Choosing operators to bound an observable: one C=O bond of the molecule NC(=O)F

The molecule CH₂FNO (SMILES NC(=O)F). Bond lengths in Å: C–O 1.18. We keep 4 electrons in 4 localized RHF/6-31G orbitals, and freeze the other 28. Filled in the mean field: 1 = σ(C–O), 2 = π(C–O). Empty: 3 = π*(C–O), 4 = σ*(C–O).

Let a_p and b_p remove an up and a down electron from orbital p, and E_pq = a_p†a_q + b_p†b_q. Then H = Σ h_pq E_pq + ½ Σ (pq|rs) (E_pq E_rs − δ_qr E_ps) is defined by these rounded integrals, with h_pq = h_qp and (pq|rs) = (qp|rs) = (rs|pq). Any others are set to zero. That can drop small repulsion integrals, apart from their mean field, which we add to h. With that and the rounding, this H is only a model of the active space. Energies are in millihartree.
h11 = −3462, h22 = −2401, h33 = −1710, h44 = −1677, h14 = 263, h23 = 217
(11|11) = 909, (11|22) = 648, (11|33) = 556, (11|44) = 776, (22|22) = 617, (22|33) = 497, (22|44) = 596, (33|33) = 532, (33|44) = 546, (44|44) = 719
(12|12) = 78, (13|13) = 26, (14|14) = 176, (23|23) = 138, (24|24) = 34, (34|34) = 42
(11|14) = −88, (11|23) = −56, (22|14) = −93, (22|23) = −107, (33|14) = 17, (33|23) = 25, (44|14) = −64, (44|23) = −40
(12|13) = −2, (12|24) = −12, (12|34) = 49, (13|24) = 28, (13|34) = 11, (14|23) = 119, (24|34) = 2

E₀ is the lowest energy of this finite-basis H for 4 electrons with total spin 0. ⟨H⟩ is linear in the moments γ_pq = ⟨E_pq⟩ and Γ(pq|rs) = ⟨E_pq E_rs⟩ − δ_qr γ_ps, the spin-free one- and two-electron reduced density matrices (RDMs). As H is real, we can take the state to be real, with γ_pq = γ_qp and Γ(pq|rs) = Γ(rs|pq) = Γ(qp|sr). Minimizing ⟨H⟩ over all values of the moments that meet a chosen set of necessary conditions is a semidefinite program, and gives a lower bound (the variational 2-RDM method, or bootstrap).

Our operators are the excitations E_pq, the triplet excitations M_pq = √6 b_p†a_q, the singlet pairs S_pq = b_q a_p + b_p a_q, the triplet pairs T_pq = √6 a_q a_p, the hole pairs S† and T†, and c_p = √2 a_p and c†. The square roots only clear fractions. Averaging a state over all directions of its spin leaves γ and Γ unchanged, so we always do so, for trial states too. Then γ and Γ determine the averages of our operators' products. Normal ordering gives
⟨E_pq†E_rs⟩ = δ_pr γ_qs + Γ(qp|rs)
⟨S_pq†S_rs⟩ = Γ(pr|qs) + Γ(ps|qr)
⟨T_pq†T_rs⟩ = Γ(pr|qs) − Γ(ps|qr)
For holes, add 2δ_pq w_rs + 2δ_rs w_pq − δ_ps w_rq − δ_rq w_ps to each Γ(pq|rs), where w = δ − γ.

The N-representability conditions that we impose are:
- Sum rules, two for the number of electrons and one for the total spin: Σ γ_pp = 4, Σ_r Γ(pq|rr) = 3γ_pq and Σ_r Γ(pr|rq) = 0.
- Box bounds: 0 ≤ γ_pp ≤ 2, 0 ≤ Γ(pp|qq) ≤ 4, and any other γ is within ±1 and Γ within ±2.
- ⟨A†A⟩ ≥ 0 for each single operator A above.
- The square O†O has ⟨O†O⟩ ≥ 0 for every real combination O of the operators in a chosen basis, so that their moment matrix ⟨A†B⟩ is positive semidefinite. It has a block for each type of operator, and the constant 1 counts as type E. Complete blocks give the P (S, T), Q (S†, T†) and G (E, M) conditions.

This H is small enough to diagonalize, so we do that first. To make a trial state, we take the main kets of the exact lowest state, and optimize and round their amplitudes. This trial state, which we don't normalize, gives an upper bound. In its kets, pq creates the singlet pair a_p†b_q† + a_q†b_p†, and pp creates a_p†b_p†.
ψ = 200|11 22⟩ − 26|11 33⟩ − 10|22 44⟩ + 8|11 23⟩ − 6|14 23⟩ + 4|12 34⟩ − 3|11 44⟩ + 2|14 33⟩ − 2|22 33⟩ + 2|33 44⟩
Its energy is U ≈ −7809.436, and its correlation energy, counted from its first ket, is 45. The orbitals hold 1.99, 1.96, 0.04 and 0.01 electrons. By the gap we mean U minus the lower bound, and by a gain or loss a rise or fall of the lower bound. We also solve with complete blocks beforehand, and use that bound and E₀ to judge our progress and decide when to stop.

We want to bound X = γ44 in the lowest state with this number and spin. It is the number of electrons in orbital 4, and is 0.0130 in ψ. That lowest state has ⟨H⟩ ≤ U, so we add that to the conditions, and find the least and the greatest X that they allow. We start from the 50 operators that come nearest to annihilating ψ, add 4 by a greedy search for the energy's bound, and drop 30 that add little to it. That gives this basis:
Block E: E14, E21, E23, E33, E34, E41
Block M: all but M11 and M41
Block S†: S13†, S24†
Block T†: T14†, T23†

We first find the interval that complete blocks allow, so that we can stop if ours gets nearly as narrow. At each step we look for single operators or groups of up to three that would rule out the solution at either end, and shortlist them by cheap estimates that use ψ. We try each candidate by solving for both ends again, and keep the one that narrows the interval most per operator. Those that we show or work through are picked afterwards: the winner, the best for each end and for the energy, and a sample that favours the better ones. We give each with the lowest eigenvalue that its block would have at each end's solution, and with what it would gain for the energy's own lower bound. The ends are rounded outwards, and their rises and falls follow from the rounded ends. Choices are made before rounding, and ties or very near ties are broken arbitrarily. Gains, losses and computed bounds follow from the rounded gaps, so a very small gain or loss shows as zero. Moments, matrix entries, weights and other diagnostics are each rounded from unrounded values, so they can disagree in the last digits, or show as zero when small. Numbers are computed in floating point unless they are called proved. Proved bounds are also rounded outwards, and the proof rounds U up. By the minimizer we mean the optimal moments, taken near their analytic centre if they aren't unique.

Step 1. Now 0.0008 ≤ X ≤ 0.1158, and the gap is 49.9. We try 22 candidates, and show 6.
The solution with the greatest X has Γ(12|34) = −0.11 (−0.02 in ψ; coefficient 98 in ⟨H⟩, counting every term with this moment), Γ(14|32) = 0.10 (0.03 in ψ; coefficient 238 in ⟨H⟩), Γ(24|42) = 0.03 (−0.01 in ψ; coefficient 34 in ⟨H⟩), Γ(11|33) = 0.13, Γ(13|31) = −0.07 and Γ(22|44) = 0.05. For O = T24 + 0.7 T13,
⟨O†O⟩ = [Γ(22|44) − Γ(24|42)] + 0.49[Γ(11|33) − Γ(13|31)] + 1.4[Γ(12|34) − Γ(14|32)] = 0.020 + 0.098 − 0.294 = −0.176, against 0.016 in ψ.
add | eigenvalue at the least X | at the greatest | rise of the least X | fall of the greatest | gain for the energy
E11 | −0.000020 | −0.020 | 0.0000 | 0.0025 | 0.7
E12 | −0.000030 | −0.046 | 0.0000 | 0.0049 | 0.0
E32 | −0.016 | −0.16 | 0.0023 | 0.0538 | 33.6
S12† | 0 | −0.016 | 0.0000 | 0.0013 | 0.0
T13, T24 | −0.000001 | −0.11 | 0.0000 | 0.0091 | 0.0
T13†, T24† | −0.000001 | −0.11 | 0.0000 | 0.0091 | 0.0
We keep E32, which moves an electron from π(C–O) to π*(C–O).

Step 2. Now 0.0031 ≤ X ≤ 0.0620, and the gap is 16.29. We try 16 candidates, and show 8.
The solution with the greatest X has Γ(14|14) = −0.34 (−0.10 in ψ; coefficient 176 in ⟨H⟩), Γ(11|11) = 1.921 (1.98 in ψ), γ11 = 1.956, γ22 = 1.92, γ44 = 0.06, Γ(12|12) = 0.000, Γ(22|22) = 1.90, Γ(24|24) = −0.16 and Γ(44|44) = 0.01. For O = S11† + 0.3 S22† + 0.2 S44†,
⟨O†O⟩ = [4 − 4γ11 + 2Γ(11|11)] + 0.09[4 − 4γ22 + 2Γ(22|22)] + 0.04[4 − 4γ44 + 2Γ(44|44)] + 1.2Γ(12|12) + 0.8Γ(14|14) + 0.24Γ(24|24) = 0.018 + 0.011 + 0.151 + 0.000 − 0.272 − 0.038 = −0.130, against 0.093 in ψ.
add | at the least | at the greatest | rise | fall | energy
1 | −0.0017 | −0.030 | 0.0001 | 0.0048 | 1.35
E11 | −0.0018 | −0.033 | 0.0001 | 0.0051 | 1.45
E12 | −0.00045 | −0.0068 | 0.0000 | 0.0007 | 0.05
E24 | −0.00068 | −0.0083 | 0.0000 | 0.0008 | 0.21
E43 | −0.000039 | −0.00089 | 0.0000 | 0.0001 | 0.01
M41 | −0.012 | −0.21 | 0.0019 | 0.0231 | 9.48
S11, S44 | −0.0066 | −0.10 | 0.0010 | 0.0042 | 4.91
S11†, S22†, S44† | −0.0067 | −0.11 | 0.0006 | 0.0059 | 5.18
We keep M41, which moves an electron from σ(C–O) to σ*(C–O) and flips its spin.

Step 3. Now 0.0050 ≤ X ≤ 0.0389, and the gap is 6.81. We try 18 candidates, and show 8.
The solution with the greatest X has Γ(14|32) = 0.047 (0.028 in ψ; coefficient 238 in ⟨H⟩) and Γ(11|23) = 0.27 (0.13 in ψ; coefficient −112 in ⟨H⟩). For A = E14, B = E23 and C = E11,
⟨A†A⟩ = γ44 + Γ(14|41) = 0.0375
⟨A†B⟩ = Γ(14|32) = 0.0473, ⟨B†B⟩ = γ33 + Γ(23|32) = 0.0597
⟨A†C⟩ = γ14 + Γ(11|14) = 0.073, ⟨B†C⟩ = Γ(11|23) = 0.267, ⟨C†C⟩ = γ11 + Γ(11|11) = 3.93
So O = A − 0.9B + 0.05C has ⟨O†O⟩ = −0.0062, against 0.0059 in ψ.
add | at the least | at the greatest | rise | fall | energy
E11 | −0.0037 | −0.027 | 0.0004 | 0.0056 | 1.58
E12 | −0.00036 | −0.0045 | 0.0000 | 0.0006 | 0.02
E13 | −0.00026 | −0.00054 | 0.0000 | 0.0001 | 0.07
E31 | −0.00019 | −0.0021 | 0.0000 | 0.0005 | 0.11
E42 | 0 | −0.000008 | 0.0000 | 0.0000 | 0.00
S11, S22, S44 | −0.00069 | −0.020 | 0.0000 | 0.0014 | 0.19
S11†, S33†, S44† | −0.00026 | −0.00073 | 0.0000 | 0.0000 | 0.15
T13, T24 | 0.0029 | −0.014 | 0.0000 | 0.0010 | 0.00
We keep E11, which counts the electrons in σ(C–O).

Step 4. Now 0.0054 ≤ X ≤ 0.0333, and the gap is 5.23. We try 15 candidates, and show 5.
The solution with the greatest X has Γ(12|34) = −0.047 (−0.024 in ψ; coefficient 98 in ⟨H⟩) and Γ(12|24) = 0.028 (0.005 in ψ; coefficient −24 in ⟨H⟩). For A = E34, B = E21 and C = E24,
⟨A†A⟩ = γ44 + Γ(34|43) = 0.0377
⟨A†B⟩ = Γ(12|34) = −0.0469, ⟨B†B⟩ = γ11 + Γ(12|21) = 0.058
⟨A†C⟩ = Γ(24|43) = 0.0071, ⟨B†C⟩ = γ14 + Γ(12|24) = −0.0008, ⟨C†C⟩ = γ44 + Γ(24|42) = 0.007
So O = A + 0.8B − 0.7C has ⟨O†O⟩ = −0.0058, against 0.0072 in ψ.
add | at the least | at the greatest | rise | fall | energy
E12, E43 | −0.0014 | −0.018 | 0.0001 | 0.0019 | 0.28
E13, E24 | −0.0028 | −0.012 | 0.0005 | 0.0018 | 1.19
E13, E24, E42 | −0.0032 | −0.019 | 0.0006 | 0.0037 | 1.50
E24 | −0.0011 | −0.0026 | 0.0000 | 0.0002 | 0.10
E31 | −0.00065 | −0.0034 | 0.0001 | 0.0009 | 0.39
We keep E13, E24 and E42.

Step 5. Now 0.0060 ≤ X ≤ 0.0296, and the gap is 3.73. We try 14 candidates, and show 6.
The solution with the greatest X has Γ(14|14) = −0.165 (−0.10 in ψ; coefficient 176 in ⟨H⟩), Γ(24|24) = −0.117 (−0.03 in ψ; coefficient 34 in ⟨H⟩), Γ(11|11) = 1.97, Γ(12|12) = −0.01, Γ(22|22) = 1.93 and Γ(44|44) = 0.012. For O = S44 + 0.1 S11 + 0.06 S22,
⟨O†O⟩ = 2Γ(44|44) + 0.02Γ(11|11) + 0.0072Γ(22|22) + 0.4Γ(14|14) + 0.24Γ(24|24) + 0.024Γ(12|12) = 0.0240 + 0.0394 + 0.0139 − 0.0660 − 0.0281 − 0.0002 = −0.0170, against 0.018 in ψ.
add | at the least | at the greatest | rise | fall | energy
E31 | −0.0012 | −0.0056 | 0.0002 | 0.0014 | 0.43
E12, E43 | −0.0018 | −0.021 | 0.0002 | 0.0031 | 0.40
E22 | −0.000066 | −0.00036 | 0.0000 | 0.0001 | 0.02
E43 | −0.00013 | −0.00032 | 0.0000 | 0.0000 | 0.02
S11, S22, S44 | −0.0013 | −0.017 | 0.0000 | 0.0014 | 0.28
S22, S33, S44 | −0.0035 | −0.023 | 0.0000 | 0.0007 | 0.11
We keep E31, which moves an electron from σ(C–O) to π*(C–O).

Step 6. Now 0.0062 ≤ X ≤ 0.0282, and the gap is 3.30. We try 11 candidates, and show 9.
The solution with the least X has Γ(44|44) = 0.00305 (0.0055 in ψ), Γ(11|11) = 1.99 and Γ(14|14) = −0.0841. For O = S44 + 0.04 S11,
⟨O†O⟩ = 2Γ(44|44) + 0.0032Γ(11|11) + 0.16Γ(14|14) = 0.00610 + 0.00637 − 0.01346 = −0.00099, against 0.0014 in ψ.
add | at the least | at the greatest | rise | fall | energy
1 | −0.000064 | −0.00011 | 0.0000 | 0.0001 | 0.01
E12 | −0.00044 | −0.0056 | 0.0001 | 0.0008 | 0.07
E12, E43 | −0.0016 | −0.015 | 0.0001 | 0.0018 | 0.13
E22 | −0.000083 | −0.00012 | 0.0000 | 0.0000 | 0.01
E43 | −0.00016 | −0.00020 | 0.0001 | 0.0000 | 0.03
S11, S22, S44 | −0.0023 | −0.018 | 0.0002 | 0.0018 | 0.44
S11, S44 | −0.0010 | −0.0043 | 0.0001 | 0.0001 | 0.14
S22, S33 | −0.00041 | −0.013 | 0.0000 | 0.0007 | 0.14
S11†, S22†, S33† | −0.0073 | −0.0031 | 0.0001 | 0.0000 | 0.02
We keep E12 and E43.

Step 7. Now 0.0063 ≤ X ≤ 0.0264, and the gap is 3.17. We try 9 candidates, and show 8.
The solution with the greatest X has Γ(11|11) = 1.957 (1.980 in ψ) and Γ(14|14) = −0.18 (−0.10 in ψ; coefficient 176 in ⟨H⟩). For A = S11† and B = S44†,
⟨A†A⟩ = 4 − 4γ11 + 2Γ(11|11) = 0.015
⟨A†B⟩ = 2Γ(14|14) = −0.37, ⟨B†B⟩ = 4 − 4γ44 + 2Γ(44|44) = 3.92
So O = A + 0.1B has ⟨O†O⟩ = −0.020, against 0.010 in ψ.
add | at the least | at the greatest | rise | fall | energy
E22 | −0.00011 | −0.0029 | 0.0000 | 0.0003 | 0.04
E22, E44 | −0.0010 | −0.016 | 0.0001 | 0.0015 | 0.34
E44 | −0.000095 | −0.00014 | 0.0000 | 0.0000 | 0.02
S11, S22, S44 | −0.0019 | −0.017 | 0.0002 | 0.0020 | 0.56
S22, S33, S44 | −0.0046 | −0.012 | 0.0001 | 0.0008 | 0.22
S11†, S22†, S33† | −0.0058 | −0.012 | 0.0001 | 0.0006 | 0.13
S11†, S33†, S44† | −0.0014 | −0.021 | 0.0001 | 0.0029 | 0.47
S11†, S44† | −0.00032 | −0.019 | 0.0000 | 0.0021 | 0.26
We keep S11† and S44†.

Step 8. Now 0.0063 ≤ X ≤ 0.0243, and the gap is 2.913. We try 14 candidates, and show 9.
The solution with the greatest X has Γ(14|14) = −0.175 (−0.10 in ψ; coefficient 176 in ⟨H⟩), Γ(24|24) = −0.104 (−0.03 in ψ; coefficient 34 in ⟨H⟩), Γ(11|11) = 1.97, Γ(12|12) = 0.00, Γ(22|22) = 1.94 and Γ(44|44) = 0.0154. For O = S44 + 0.1 S11 + 0.05 S22,
⟨O†O⟩ = 2Γ(44|44) + 0.02Γ(11|11) + 0.005Γ(22|22) + 0.4Γ(14|14) + 0.2Γ(24|24) + 0.02Γ(12|12) = 0.0308 + 0.0394 + 0.0097 − 0.0700 − 0.0208 + 0.0000 = −0.0109, against 0.015 in ψ.
add | at the least | at the greatest | rise | fall | energy
E22 | −0.00011 | −0.00014 | 0.0000 | 0.0000 | 0.021
E22, E44 | −0.00067 | −0.00079 | 0.0001 | 0.0001 | 0.083
S11, S22, S44 | −0.0018 | −0.011 | 0.0003 | 0.0009 | 0.383
S22, S33, S44 | −0.0047 | −0.0025 | 0.0001 | 0.0000 | 0.097
S14† | 0 | −0.00013 | 0.0000 | 0.0000 | 0.000
S22† | −0.00010 | −0.0014 | 0.0000 | 0.0001 | 0.021
S22†, S23† | −0.0016 | −0.0085 | 0.0000 | 0.0004 | 0.088
S22†, S33† | −0.013 | −0.042 | 0.0006 | 0.0022 | 0.833
S34† | −0.000005 | 0 | 0.0000 | 0.0000 | 0.000
We keep S22† and S33†.

Step 9. Now 0.0069 ≤ X ≤ 0.0221, and the gap is 2.080. We try 10 candidates, and show 9.
The solution with the greatest X has Γ(11|11) = 1.969 (1.980 in ψ) and Γ(14|14) = −0.15 (−0.10 in ψ; coefficient 176 in ⟨H⟩). For A = S11†, B = S14†, C = S44† and D = S33†,
⟨A†A⟩ = 4 − 4γ11 + 2Γ(11|11) = 0.02342
⟨A†B⟩ = −2γ14 + 2Γ(11|14) = −0.00051, ⟨B†B⟩ = 2 − γ11 − γ44 + Γ(11|44) + Γ(14|41) = 0.0151
⟨A†C⟩ = 2Γ(14|14) = −0.3013, ⟨B†C⟩ = −2γ14 + 2Γ(14|44) = 0.0393, ⟨C†C⟩ = 4 − 4γ44 + 2Γ(44|44) = 3.925
⟨A†D⟩ = 2Γ(13|13) = −0.034, ⟨B†D⟩ = 2Γ(13|43) = −0.004, ⟨C†D⟩ = 2Γ(34|34) = 0.00, ⟨D†D⟩ = 4 − 4γ33 + 2Γ(33|33) = 3.87
So O = A − 0.2B + 0.08C + 0.01D has ⟨O†O⟩ = −0.00039, against 0.0037 in ψ.
add | at the least | at the greatest | rise | fall | energy
1 | −0.000087 | −0.000007 | 0.0000 | 0.0000 | 0.009
1, E44 | −0.00025 | −0.0015 | 0.0003 | 0.0010 | 0.359
E22, E44 | −0.0014 | −0.0073 | 0.0003 | 0.0010 | 0.359
E44 | −0.000085 | −0.000043 | 0.0000 | 0.0000 | 0.011
S11, S22, S44 | −0.0025 | −0.014 | 0.0003 | 0.0009 | 0.278
S11, S44 | −0.0013 | −0.010 | 0.0001 | 0.0006 | 0.104
S22, S33, S44 | −0.0091 | −0.014 | 0.0004 | 0.0004 | 0.210
S14† | −0.000001 | −0.00074 | 0.0000 | 0.0000 | 0.004
S23† | −0.0013 | −0.0073 | 0.0001 | 0.0004 | 0.188
We keep the constant and E44.

Step 10. Now 0.00721 ≤ X ≤ 0.02103, and the gap is 1.721. We try 6 candidates.
The solution with the greatest X has Γ(14|14) = −0.14 (−0.10 in ψ; coefficient 176 in ⟨H⟩). For A = S11†, B = S14†, C = S44† and D = S33†,
⟨A†A⟩ = 4 − 4γ11 + 2Γ(11|11) = 0.020258
⟨A†B⟩ = −2γ14 + 2Γ(11|14) = −0.00076, ⟨B†B⟩ = 2 − γ11 − γ44 + Γ(11|44) + Γ(14|41) = 0.0165
⟨A†C⟩ = 2Γ(14|14) = −0.27594, ⟨B†C⟩ = −2γ14 + 2Γ(14|44) = 0.0367, ⟨C†C⟩ = 4 − 4γ44 + 2Γ(44|44) = 3.933
⟨A†D⟩ = 2Γ(13|13) = −0.0556, ⟨B†D⟩ = 2Γ(13|43) = −0.004, ⟨C†D⟩ = 2Γ(34|34) = 0.002, ⟨D†D⟩ = 4 − 4γ33 + 2Γ(33|33) = 3.88
So O = A − 0.1B + 0.07C + 0.014D has ⟨O†O⟩ = −0.000080, against 0.0016 in ψ.
add | at the least | at the greatest | rise | fall | energy
S11, S22, S44 | −0.0018 | −0.0080 | 0.00022 | 0.00045 | 0.106
S11, S44 | −0.00014 | −0.0019 | 0.00000 | 0.00006 | 0.000
S22, S33 | 0.0034 | −0.00056 | 0.00000 | 0.00000 | 0.000
S22, S33, S44 | −0.0085 | −0.015 | 0.00038 | 0.00035 | 0.124
S14† | −0.000009 | −0.00020 | 0.00000 | 0.00003 | 0.002
S23† | −0.0014 | −0.0037 | 0.00009 | 0.00027 | 0.104
We keep S23†, which puts a singlet pair into π(C–O) and π*(C–O).

Step 11. Now 0.00730 ≤ X ≤ 0.02076, and the gap is 1.617. We try 7 candidates, and show 6.
The solution with the greatest X has Γ(24|24) = −0.075 (−0.03 in ψ; coefficient 34 in ⟨H⟩), Γ(34|34) = 0.001 (0.005 in ψ; coefficient 42 in ⟨H⟩), Γ(22|22) = 1.94, Γ(23|23) = −0.257, Γ(33|33) = 0.033 and Γ(44|44) = 0.008. For O = S33 + 0.7 S44 + 0.16 S22,
⟨O†O⟩ = 2Γ(33|33) + 0.98Γ(44|44) + 0.0512Γ(22|22) + 2.8Γ(34|34) + 0.64Γ(23|23) + 0.448Γ(24|24) = 0.066 + 0.008 + 0.099 + 0.003 − 0.164 − 0.034 = −0.022, against 0.010 in ψ.
add | at the least | at the greatest | rise | fall | energy
S11, S22, S44 | −0.0013 | −0.0088 | 0.00014 | 0.00052 | 0.048
S22, S33 | 0.0044 | −0.0022 | 0.00000 | 0.00001 | 0.000
S22, S33, S44 | −0.0084 | −0.016 | 0.00045 | 0.00059 | 0.174
S12† | −0.000078 | 0 | 0.00001 | 0.00000 | 0.000
S14† | −0.00016 | −0.0015 | 0.00002 | 0.00018 | 0.023
S34† | −0.00012 | 0 | 0.00001 | 0.00000 | 0.000
We keep S22, S33 and S44.

Step 12. Now 0.00775 ≤ X ≤ 0.02017, and the gap is 1.443. We try 4 candidates.
The solution with the greatest X has Γ(14|14) = −0.132 (−0.100 in ψ; coefficient 176 in ⟨H⟩), Γ(24|24) = −0.061 (−0.029 in ψ; coefficient 34 in ⟨H⟩), Γ(11|11) = 1.97, Γ(12|12) = 0.01, Γ(22|22) = 1.94 and Γ(44|44) = 0.0085. For O = S44 + 0.07 S11 + 0.03 S22,
⟨O†O⟩ = 2Γ(44|44) + 0.0098Γ(11|11) + 0.0018Γ(22|22) + 0.28Γ(14|14) + 0.12Γ(24|24) + 0.0084Γ(12|12) = 0.0170 + 0.0193 + 0.0035 − 0.0370 − 0.0073 + 0.0001 = −0.0044, against 0.0025 in ψ.
add | at the least | at the greatest | rise | fall | energy
S11 | −0.0056 | −0.013 | 0.00069 | 0.00114 | 0.402
S14 | −0.00012 | −0.000079 | 0.00001 | 0.00001 | 0.004
S23 | −0.0036 | −0.0064 | 0.00020 | 0.00058 | 0.167
S14† | −0.00091 | −0.0029 | 0.00007 | 0.00029 | 0.059
We keep S11, which takes a singlet pair from σ(C–O).

We have added 20 operators. We stop here, because little is left to gain in this way. A greedy search for the energy's bound, in which we allow larger groups, would have added E11, E12, E13, E22, E24, E31, E32, E42, E43, M41, S11, S22, S23, S33, S44, S11†, S22†, S23†, S33† and S44† instead.
basis | least X | greatest X | energy's gap
chosen for X | 0.0084 | 0.0191 | 1.041
chosen for the energy | 0.0084 | 0.0189 | 0.996
complete | 0.0086 | 0.0185 | 0.895

For a proof, we bound H + fX from below with our basis, where 1/|f| is about the multiplier of the energy condition at each end. The certificates, rounded to rational numbers and verified in exact arithmetic, prove that in every state with this number and spin:
⟨H⟩ + 490X ≥ −7805.30, so ⟨H⟩ ≤ −7809.43 gives X ≥ 0.0084.
⟨H⟩ − 320X ≥ −7815.53, so ⟨H⟩ ≤ −7809.43 gives X ≤ 0.0191.
So we have proved 0.0084 ≤ X ≤ 0.0191 in the lowest state of this H with this number and spin. The exact state from our earlier diagonalization has X ≈ 0.0127.